An electron in a hexagonal nanocrystal with 13 facets

In nm, the crystal is cut out by z ≥ −3, 2x − z ≤ 7 and 2x + z ≤ 8, with their images under rotations by 60° about z. Bound the lowest eigenvalue λ of the continuum −∇² with hard walls, and the confinement energy 38.1λ/m meV for an effective mass of m = 0.13 electron masses.

Bounds are rounded outwards (lower ones down, upper ones up). Gaps, percentages and energies in meV come from the printed bounds.

facet | copies | corners | area | distance from (0, 0, 1/2) | copies×area/distance
z = −3 | 1 | (−2, −2√3/3, −3), (0, −4√3/3, −3), (2, −2√3/3, −3), (2, 2√3/3, −3), (0, 4√3/3, −3), (−2, 2√3/3, −3) | 8√3 | 7/2 | 16√3/7
2x − z = 7 | 6 | (2, −2√3/3, −3), (2, 2√3/3, −3), (15/4, 5√3/4, 1/2), (15/4, −5√3/4, 1/2) | 161√15/48 | 3√5/2 | 161√3/12
2x + z = 8 | 6 | (15/4, −5√3/4, 1/2), (15/4, 5√3/4, 1/2), (0, 0, 8) | 75√15/16 | 3√5/2 | 75√3/4

The volume is 28√3/3 + 805√3/16 + 1125√3/16 = 3119√3/24, and a ball of that volume has a lower level (Faber–Krahn), so λ ≥ 0.6930. A trial state that is constant on scaled copies of the surface gives λ ≤ π²Σ(area/distance)/(3×volume) ≈ π²×59.673/(3×225.09), at most 0.8722.

The section at height z has the area S = 49√3/2 + 7√3 z + √3 z²/2 for −3 ≤ z ≤ 1/2 and 32√3 − 8√3 z + √3 z²/2 for 1/2 ≤ z ≤ 8. By Faber–Krahn in the plane it costs at least V = (2.4048255…)²π/S, so the lowest level of −f″ + Vf is a lower bound. With each slab's least V, integrate −f″ + Vf = 0.655f downwards from f(8) = 0:

down to z | largest S | V ≥ | −f′/f
7.5 | 0.2165 | 83.9 | 9.13
7 | 0.8660 | 20.9 | 4.53
6.5 | 1.949 | 9.32 | 3.01
6 | 3.464 | 5.24 | 2.23
5.5 | 5.413 | 3.35 | 1.74
5 | 7.794 | 2.33 | 1.40
4.5 | 10.61 | 1.71 | 1.15
4 | 13.86 | 1.31 | 0.944
3.5 | 17.54 | 1.03 | 0.772
3 | 21.65 | 0.839 | 0.625
2.5 | 26.20 | 0.693 | 0.491
2 | 31.18 | 0.582 | 0.364
1.5 | 36.59 | 0.496 | 0.240
1 | 42.44 | 0.428 | 0.110
0.5 | 48.71 | 0.372 | −0.033
0 | 48.71 | 0.372 | −0.181
−0.5 | 42.44 | 0.428 | −0.326
−1 | 36.59 | 0.496 | −0.488
−1.5 | 31.18 | 0.582 | −0.695
−2 | 26.20 | 0.693 | −1.03
−2.5 | 21.65 | 0.839 | −1.92
−3 | 17.54 | 1.03 | −26

With no node, λ ≥ 0.655. Among states even under x → −x and y → −y, Liu's Crouzeix–Raviart bound (10608 faces) puts the first two levels above 0.690 and 1.21. Given the second, Lehmann–Goerisch turns each Ritz upper bound into a lower one, here with polynomials on 64 tetrahedra:

degree | functions | lower | upper | gap/upper | time
2 | 77 | 0.715 | 0.767 | 6.8% | 20 ms
3 | 268 | 0.7450 | 0.7468 | 0.24% | 40 ms
4 | 646 | 0.74591 | 0.74623 | 0.043% | 90 ms
6 | 2219 | 0.746101 | 0.746141 | 0.0054% | 0.4 s

With 0.746101 ≤ λ ≤ 0.746141, the energy is 218.664 to 218.677 meV, of which Faber–Krahn proves 93% and the slices 88%. The lowest level that is odd under x → −x lies in [1.5692, 1.5716], by the same method, so it is 241.21 to 241.94 meV higher.